Covering a molecule with small reduced density matrices: three C–H σ bonds and one lone pair of vinyl acetate

Vinyl acetate (C₄H₆O₂, SMILES C=COC(C)=O, with its heavy atoms numbered from the left). Bond lengths in Å: C5–H10, C5–H11, C5–H12 1.09. We keep 8 electrons in 7 delocalized RHF/6-31G* orbitals, named by their main parts, and freeze the other 38. Filled in the mean field: 1 = σ(C5–H10) + σ(C5–H11) + σ(C5–H12), 2 = sp(O6), 3 = σ(C5–H10) − σ(C5–H11), 4 = σ(C5–H10) + σ(C5–H11) − σ(C5–H12). Empty: 5 = σ*(C5–H10) + σ*(C5–H11) + σ*(C5–H12), 6 = σ*(C5–H10) − σ*(C5–H11), 7 = σ*(C5–H10) + σ*(C5–H11) − σ*(C5–H12).

H = Σ h_pq E_pq + ½ Σ (pq|rs)(E_pq E_rs − δ_qr E_ps), where E_pq = a_p†a_q + b_p†b_q, and a and b annihilate up and down electrons. Our bounds are for this finite model, defined by these rounded integrals, with h_pq = h_qp, (pq|rs) = (qp|rs) = (rs|pq) and all others zero. Repulsion integrals under 15 were replaced by their mean field. All energies are in millihartree.
h11 = −3572, h22 = −2790, h33 = −3200, h44 = −3236, h55 = −2432, h66 = −2481, h77 = −2494, h14 = 3, h15 = −411, h17 = 16, h36 = −347, h45 = −11, h47 = −297
(11|11) = 563, (11|22) = 172, (11|33) = 502, (11|44) = 505, (11|55) = 514, (11|66) = 501, (11|77) = 502, (22|22) = 876, (22|33) = 177, (22|44) = 189, (22|55) = 169, (22|66) = 178, (22|77) = 187, (33|33) = 521, (33|44) = 442, (33|55) = 468, (33|66) = 516, (33|77) = 448, (44|44) = 532, (44|55) = 462, (44|66) = 455, (44|77) = 529, (55|55) = 497, (55|66) = 479, (55|77) = 471, (66|66) = 544, (66|77) = 467, (77|77) = 560
(13|13) = 116, (14|14) = 119, (15|15) = 98, (16|16) = 46, (17|17) = 46, (34|34) = 41, (35|35) = 50, (36|36) = 114, (37|37) = 30, (45|45) = 46, (46|46) = 35, (47|47) = 119, (56|56) = 95, (57|57) = 86, (67|67) = 33
(11|15) = 105, (11|36) = 55, (11|47) = 59, (22|36) = 23, (33|14) = 50, (33|15) = 62, (33|17) = −25, (33|36) = 37, (33|45) = −23, (33|47) = 72, (33|57) = 44, (44|14) = −53, (44|15) = 65, (44|17) = 19, (44|36) = 69, (44|45) = 30, (44|47) = 36, (44|57) = −43, (55|15) = 84, (55|36) = 31, (55|47) = 44, (66|14) = 33, (66|15) = 65, (66|17) = −33, (66|36) = 48, (66|45) = −29, (66|47) = 80, (66|57) = 36, (77|14) = −45, (77|15) = 71, (77|17) = 28, (77|36) = 83, (77|45) = 40, (77|47) = 44, (77|57) = −42
(13|34) = 50, (13|35) = −28, (13|37) = −43, (13|46) = −47, (13|56) = 94, (13|67) = 27, (14|36) = −47, (14|45) = −23, (14|47) = 47, (14|57) = 91, (15|36) = 69, (15|47) = 68, (16|34) = −24, (16|35) = 42, (16|56) = −19, (16|67) = −29, (17|45) = 40, (17|47) = −19, (34|35) = −27, (34|46) = −16, (34|56) = 46, (34|67) = 29, (35|37) = 23, (35|46) = 26, (35|56) = −38, (35|67) = −31, (36|45) = 28, (36|47) = 49, (36|57) = −42, (37|46) = 29, (37|56) = −43, (45|47) = −21, (45|57) = −29, (46|56) = −47, (47|57) = 48, (56|67) = 32

We want to raise a lower bound on the energy E of the lowest singlet by treating small clusters of orbitals exactly. Which clusters should they be, and how much does it matter that they agree where they overlap? The variational 2-RDM (two-electron reduced density matrix) lower bound, or bootstrap, is a semidefinite program. Its unknowns are the one- and two-body moments (expectation values), and it minimizes ⟨H⟩ under conditions that the true state meets. The moments that it finds, the minimizer, need not be those of any state. They can be taken real, and averaged over spin rotations and the changes of orbitals' signs that leave H unchanged. We start with the sum rules ⟨N⟩ = 8, ⟨E_pq N⟩ = 8⟨E_pq⟩ and ⟨S²⟩ = 0, and with ⟨O†O⟩ ≥ 0 for every O that removes two electrons (the P condition), adds two (Q) or moves one (G). At each step we try several further conditions, and keep the cheapest that gains at least half as much as the best.

For orbital 1, say, α1 = a1†a1, β1 = b1†b1, α1′ = 1 − α1, n1 = E11, m1 = 2 − n1, S1 is its spin, and z1, s1 and d1 project on zero, single and double occupation. A configuration lists the number of electrons in each orbital. The upper bound comes from a trial state, here the lowest singlet eigenvector, at −15756.784. Its main configurations, with their weights rounded down, are 2222000 97.2%, 2220002 0.48%, 2202020 0.45%, 1212110 0.40%, 1221101 0.38%, 2211011 0.24%. Numbers are computed in floating point unless they are called proved. Proved bounds are rounded outwards. Unproved energies and gains can be off by 1 in their last digit, as we round them so that they add up. Working uses the printed numbers, an expectation value given without working uses the unrounded moments, and a 0 may be a small number rounded.

Step 1. P, Q and G give −15762.855, which leaves a gap of 6.071. We show a few of the moments, rounded, in units of 10⁻⁴. We mostly pick ones that differ a lot from the trial state's, or that a test below depends on.
moment | meaning | trial state | minimizer
d5 | orbital 5 doubly occupied | 38 | 30
m1m3 | holes in orbital 1 times holes in orbital 3 | 44 | 128
m3m4 | holes in orbital 3 times holes in orbital 4 | 40 | 160
n5n6 | electrons in orbital 5 times electrons in orbital 6 | 56 | 165
n5n7 | electrons in orbital 5 times electrons in orbital 7 | 51 | 155
E51E63 | electrons from orbital 1 to orbital 5 and from orbital 3 to orbital 6 | −851 | −1023
E51E74 | electrons from orbital 1 to orbital 5 and from orbital 4 to orbital 7 | −847 | −1078
Against the trial state, the minimizer changes the terms of H that move no electrons by +6.62. Among the others, it saves most on moving two electrons from orbitals 1 and 4 to orbitals 5 and 7 (−3.42), then two electrons from orbitals 1 and 3 to orbitals 5 and 6 (−3.00), then two electrons from orbitals 3 and 4 to orbitals 5 and 6 (−2.52).
With K = n5 + n6 + n7 electrons excited, ⟨K(K − 1)⟩/⟨K⟩ would be 1 for double excitations alone. It is 1.04 in the trial state and 1.89 in the minimizer, whose excitations come in larger bunches.

Erdahl's T1 condition is ⟨O†O + OO†⟩ ≥ 0 for any sum O of products of three annihilators. The three-body terms cancel. T2 is like T1, but for products of a creator followed by two annihilators. The negative eigenvalues of the whole T1 matrix, over spin orbitals, add up to −1266 in those units, with most weight on products of the orbitals 467 (6%), 345 (6%), 135 (6%) and 167 (5%). Those of T2 add up to −5898, led by 5†67 (3%), 7†35 (2%), 6†15 (2%) and 6†45 (2%).

To find the numbered tests, we scan thousands of simple inequalities at the minimizer, and pick a few that it breaks, favouring short ones with a large estimated gain.

(1) An orbital that is empty or doubly occupied acts as a spin ½ (Anderson's pseudospin), which adding a pair flips. W = ¼[(n5 − 1)(n6 − 1) + (E56² + E65²)] is a product of the pseudospins of orbitals 5 and 6. It is ¼ or −¾ if neither is singly occupied, and otherwise 0. So W ≤ ¼(1 − s5).
⟨¼(1 − s5) − W⟩ = ⟨¼ n6 + ½ d5 − ¼ n5n6 − ½ E65²⟩ = ¼(218) + ½(30) − ¼(165) − ½(70) = −6.75, which is impossible. The trial state gives 17.3.

(2) This tests the amplitude for moving a pair from orbital 5 to orbital 6 with the T2 operators u = b5†a6a7, v = b6†a5a7 and w = b7†a5a6, writing (u,v) for ⟨u†v + vu†⟩.
(u,u) = ⟨β5′α6α7 + β5α6′α7′⟩ = ⟨β5 − β5α6 − β5α7 + α6α7⟩ = 92 − 58 − 53 + 20 = 1
(v,v) = ⟨α5β6′α7 + α5′β6α7′⟩ = ⟨β6 − α5β6 + α5α7 − β6α7⟩ = 109 − 58 + 25 − 30 = 46
(w,w) = ⟨α5α6β7′ + α5′α6′β7⟩ = ⟨β7 + α5α6 − α5β7 − α6β7⟩ = 110 + 25 − 53 − 30 = 52
(u,v) = ⟨−a6†b6†b5a5⟩ = −35
(u,w) = ⟨a7†b7†b5a5⟩ = 33
(v,w) = ⟨−a7†b7†b6a6⟩ = −24
For O = 2u + v − w, (O,O) = 4(1) + 46 + 52 + 4(−35) − 4(33) − 2(−24) = −122, which is impossible. The trial state gives 54.

We can ask that a few orbitals have a positive reduced density matrix, with only the electron numbers and spins that the other orbitals can complete. Its higher moments are new unknowns, shared with any other condition on those orbitals.
A condition's cost is its number of Lagrange multipliers: one for an equation or inequality, and r(r + 1)/2 for each spin block with r rows, which makes 3724 for P, Q and G. Its least eigenvalue is that of its matrix at the current minimizer, in the moments' units, with a row for each distinct product of operators. Its gain is the rise in the bound when we add it and solve again. A density matrix has a row for each allowed state. Higher moments are chosen to make the least eigenvalue as large as possible, even where kept conditions share them.
We rank the small sets of orbitals by an estimate of their gain, and try the leading ones and a few others. Once we have kept two sets of four orbitals, we rank only sets of three, and try a set of four only if a test points to it or it was a runner-up in the last step.
condition | cost | least eigenvalue | gain
density matrix of {5,6} | 15 | −3.4 | 0.038
density matrix of {1,3,4} | 105 | −0.73 | 0.079
density matrix of {1,4,7} | 105 | −1.4 | 0.373
density matrix of {4,5,7} | 105 | −2.1 | 0.405
density matrix of {5,6,7} | 105 | −1.5 | 0.371
density matrix of {1,3,4,6} | 902 | −0.75 | 1.321
density matrix of {1,4,5,7} | 902 | −0.88 | 2.629
We keep the density matrix of {1,4,5,7}, and the gap falls to 3.442.

T2′ extends T2 by letting each of its two squares add its own single annihilators, on any of the same orbitals, to O. Braces limit O to some orbitals. Doublet or quartet limits O to that spin. An independent density matrix keeps its higher moments to itself, which matters only if it has two or more orbitals in common with another. Three-positivity is ⟨O†O⟩ ≥ 0 for every O with terms of degree one and three, with the three-body moments as new unknowns.
How much of that density matrix was needed? Each of these follows from it, and is tried in its place.
condition | cost | least eigenvalue | gain | part of its gain
T1 on {1,4,5,7} | 220 | −21 | 1.082 | 41%
quartet T2 on {1,4,5,7} | 300 | −15 | 0.734 | 28%
density matrices of {1,4,5}, {1,4,7}, {1,5,7} and {4,5,7} | 420 | −2.1 | 0.693 | 26%
independent density matrices of {1,4,5}, {1,4,7}, {1,5,7} and {4,5,7} | 420 | – | 0.636 | 24%
T2′ on {1,4,5,7} | 2928 | −45 | 1.976 | 75%
T1 on {1,4,5,7} plus T2′ on {1,4,5,7} | 3148 | – | 1.979 | 75%
three-positivity on {1,4,5,7} | 5732 | −33 | 2.430 | 92%

Step 2. The unit is now 10⁻⁵.
moment | meaning | trial state | minimizer
z1 | orbital 1 empty | 280 | 367
z3 | orbital 3 empty | 621 | 696
m3m4 | holes in orbital 3 times holes in orbital 4 | 405 | 1132
n5n6 | electrons in orbital 5 times electrons in orbital 6 | 561 | 1256
E51E74 | electrons from orbital 1 to orbital 5 and from orbital 4 to orbital 7 | −8466 | −9716
⟨K(K − 1)⟩/⟨K⟩ is 1.49, against 1.04 in the trial state.

(3) X = β1′ + β3′ + β4′ − α1′ − α3′ takes integer values, so X(X − 1) ≥ 0.
⟨½X(X − 1)⟩ = ⟨α1′ + α3′ − α1′β1′ + α1′α3′ − β1′α3′ − α1′β3′ + β1′β3′ − α1′β4′ + β1′β4′ − α3′β3′ − α3′β4′ + β3′β4′⟩ = 789 + 1037 − 367 + 134 − 326 − 326 + 134 − 274 + 33 − 696 − 367 + 199 = −30, which is impossible. The trial state gives 38.

condition | cost | least eigenvalue | gain if independent | gain
density matrix of {1,3,4} | 105 | −0.91 | 0.039 | 0.055
density matrix of {1,3,6} | 105 | −7.2 | – | 0.137
density matrix of {3,4,5} | 105 | 1.0 | 0.000 | 0.000
density matrix of {3,5,6} | 105 | −12 | – | 0.189
density matrix of {1,3,4,6} | 902 | −4.4 | 1.207 | 1.216
density matrix of {1,3,5,6} | 902 | −4.5 | 0.815 | 0.823
density matrix of {3,5,6,7} | 902 | −5.5 | 1.581 | 1.596
We keep the density matrix of {3,5,6,7}, and the gap falls to 1.846.

Step 3.
moment | meaning | trial state | minimizer
d6 | orbital 6 doubly occupied | 531 | 714
d7 | orbital 7 doubly occupied | 573 | 648
m4n6 | holes in orbital 4 times electrons in orbital 6 | 520 | 950
n5n6 | electrons in orbital 5 times electrons in orbital 6 | 561 | 1036
E51E74 | electrons from orbital 1 to orbital 5 and from orbital 4 to orbital 7 | −8466 | −10102
⟨K(K − 1)⟩/⟨K⟩ is 1.46, against 1.04 in the trial state.

The negative eigenvalues of T1 add up to −3370, led by 467 (8%), 135 (7%), 346 (6%) and 347 (6%). Those of T2 add up to −13058, led by 3†36 (3%), 6†36 (3%), 6†35 (3%) and 3†16 (2%).

(4) This tests the spins and occupations of orbitals 5, 6 and 7 with the T2 operators u = b6†a5a6, v = b7†a5a7 and w = b1†a1a5.
(u,u) = ⟨α5α6β6′ + α5′α6′β6⟩ = ⟨β6 + α5α6 − α5β6 − α6β6⟩ = 976 + 167 − 351 − 714 = 78
(v,v) = ⟨α5α7β7′ + α5′α7′β7⟩ = ⟨β7 + α5α7 − α5β7 − α7β7⟩ = 1002 + 72 − 312 − 648 = 114
(w,w) = ⟨α1β1′α5 + α1′β1α5′⟩ = ⟨α1′ − α1′β1′ − α1′α5 + β1′α5⟩ = 723 − 367 − 535 + 397 = 218
(u,v) = ⟨−a6†b7†b6a7⟩ = −80
(u,w) = ⟨a1†b6†b1a6⟩ = −70
(v,w) = ⟨a1†b7†b1a7⟩ = −69
For O = 2u + 2v + w, (O,O) = 4(78) + 4(114) + 218 + 8(−80) + 4(−70) + 4(−69) = −210, which is impossible. The trial state gives 104.

condition | cost | least eigenvalue | gain if independent | gain
density matrix of {1,2,3} | 105 | 0 | – | 0.000
density matrix of {1,2,7} | 105 | 0 | 0.000 | 0.000
density matrix of {1,3,4} | 105 | −0.07 | 0.000 | 0.000
density matrix of {1,6,7} | 105 | −2.2 | 0.007 | 0.025
density matrix of {1,3,4,6} | 902 | −1.6 | 0.224 | 0.353
density matrix of {1,3,5,6} | 902 | −2.6 | 0.277 | 0.426
density matrix of {1,5,6,7} | 902 | −1.7 | 0.285 | 0.574
We keep the density matrix of {1,5,6,7}, and the gap falls to 1.272.

Step 4. The unit is now 10⁻⁴.
moment | meaning | trial state | minimizer
d6 | orbital 6 doubly occupied | 53 | 70
m3m4 | holes in orbital 3 times holes in orbital 4 | 40 | 81
S3·S4 | spin correlation of orbital 3 and orbital 4 | −27 | −17
E63² | a pair from orbital 3 to orbital 6 | −1353 | −1410
E51E74 | electrons from orbital 1 to orbital 5 and from orbital 4 to orbital 7 | −847 | −896
Against the trial state, the minimizer changes the terms of H that move no electrons by +2.15. Among the others, it saves most on moving two electrons from orbitals 1 and 4 to orbitals 5 and 7 (−0.65), then a pair from orbital 3 to orbital 6 (−0.65), then a pair from orbital 1 to orbital 6 (−0.51).
⟨K(K − 1)⟩/⟨K⟩ is 1.39, against 1.04 in the trial state.

condition | cost | least eigenvalue | gain if independent | gain
density matrix of {1,2,3} | 105 | 0 | – | 0.000
density matrix of {1,2,4} | 105 | 0 | 0.000 | 0.000
density matrix of {1,2,5} | 105 | 0 | 0.000 | 0.000
density matrix of {3,4,6} | 105 | 0.65 | 0.000 | 0.000
density matrix of {1,3,4,6} | 902 | −0.11 | 0.084 | 0.233
density matrix of {1,3,5,6} | 902 | −0.22 | 0.158 | 0.365
We keep the density matrix of {1,3,5,6}, and the gap falls to 0.907.

Step 5.
moment | meaning | trial state | minimizer
m3m4 | holes in orbital 3 times holes in orbital 4 | 40 | 74
m3n7 | holes in orbital 3 times electrons in orbital 7 | 45 | 74
S3·S4 | spin correlation of orbital 3 and orbital 4 | −27 | −18
E63² | a pair from orbital 3 to orbital 6 | −1353 | −1397
E74² | a pair from orbital 4 to orbital 7 | −1393 | −1435
⟨K(K − 1)⟩/⟨K⟩ is 1.25, against 1.04 in the trial state.

The negative eigenvalues of T1 add up to −206, led by 467 (11%), 135 (7%), 367 (6%) and 136 (6%). Those of T2 add up to −636, led by 3†47 (5%), 4†36 (4%), 4†34 (3%) and 3†36 (3%).

condition | cost | least eigenvalue | gain if independent | gain
density matrix of {1,2,3} | 105 | 0 | 0.000 | 0.000
density matrix of {1,2,4} | 105 | 0 | 0.000 | 0.000
density matrix of {1,2,5} | 105 | 0 | 0.000 | 0.000
density matrix of {4,6,7} | 105 | 0.50 | 0.000 | 0.000
density matrix of {1,3,4,6} | 902 | −0.10 | 0.043 | 0.114
We keep the density matrix of {1,3,4,6}, and the gap falls to 0.793.

These five additions cost 4510. Leaving out each addition in turn would lose 1.973, 0.448, 0.351, 0.246 and 0.114. For comparison, P, Q and G would leave 4.373 with the density matrices of all triples at a cost of 3675, or 0.648 with all of T1 at a cost of 6958, or 0.041 with all of T2′ at a cost of 74781.

For the conditions that we kept, the Lagrange multipliers write H as a constant plus terms with nonnegative expectation values (a sum-of-squares certificate, too long to print). Rounding them and the trial state, checking in exact arithmetic and rounding the result outwards proves −15757.578 ≤ E ≤ −15756.783.
Evaluating the certificate in the trial state shows where the remaining gap is, rounded so as to add up: 0.094 in P, 0.090 in Q, 0.363 in G, 0.047 in the density matrix of {1,4,5,7}, 0.078 in the density matrix of {3,5,6,7}, 0.014 in the density matrix of {1,5,6,7}, 0.053 in the density matrix of {1,3,5,6} and 0.054 in the density matrix of {1,3,4,6}.